Onsager's bound for 200 line charges in a round harmonic trap

200 classical line charges (or point vortices) move in a plane, each of charge q = 1. A pair at distance r has the energy −qq′ ln r, and the trap gives each particle ρ²/2, where ρ is its distance from the centre. Enclose the lowest energy E₀.

Bounds are rounded outwards (lower ones down, upper ones up). Gaps come from the printed bounds.

Onsager's idea is to smear each charge over a disc of radius a. By Newton's theorem that can only lower the repulsions, and it adds the self-energy q²(1/8 − ½ ln a). The result is a charged fluid, whose energy is convex in its density, so it can't lie below the fluid's equilibrium.

The fluid. A layer that encloses the charge y balances at ρ² = y, and adds (y/2)(1 − ln y) per unit charge, whose integral is y²(3/8 − ¼ ln y). Here y runs from 0 to 200, so ρ runs from 0 to 14.1421 and the energy is −37983.174.

Smearing also raises a particle's trap energy by (1/4)qa². The two costs are least at a² = q, when the disc has the fluid's density, and then total q²(3/8 − ½ ln a). So a = 1, and with the unrounded a each particle costs 0.375. Subtracting 75.000 gives E₀ ≥ −38058.174.

The best of 126 numerical descents gives −38058.174 ≤ E₀ ≤ −38057.540. Its particles lie at these ρ:
fluid | crystal | 2a | median distance to the nearest particle
0.00–14.14 | 200 at 0.70–13.38 | 2.00 | 1.79

Overlapping discs account for 15.3% of the gap (uncertified, from unrounded values): 435 pairs within 2.00, the closest at 1.68. The rest is the smeared crystal's energy above the fluid's. Relative to Σq² = 200, the gap is 0.32%. Other shapes, each at its best size, do no better:
smearing | lower bound | gap
hollow rings | −38067.9 | 5.2%
Gaussian clouds | −38062.04 | 2.3%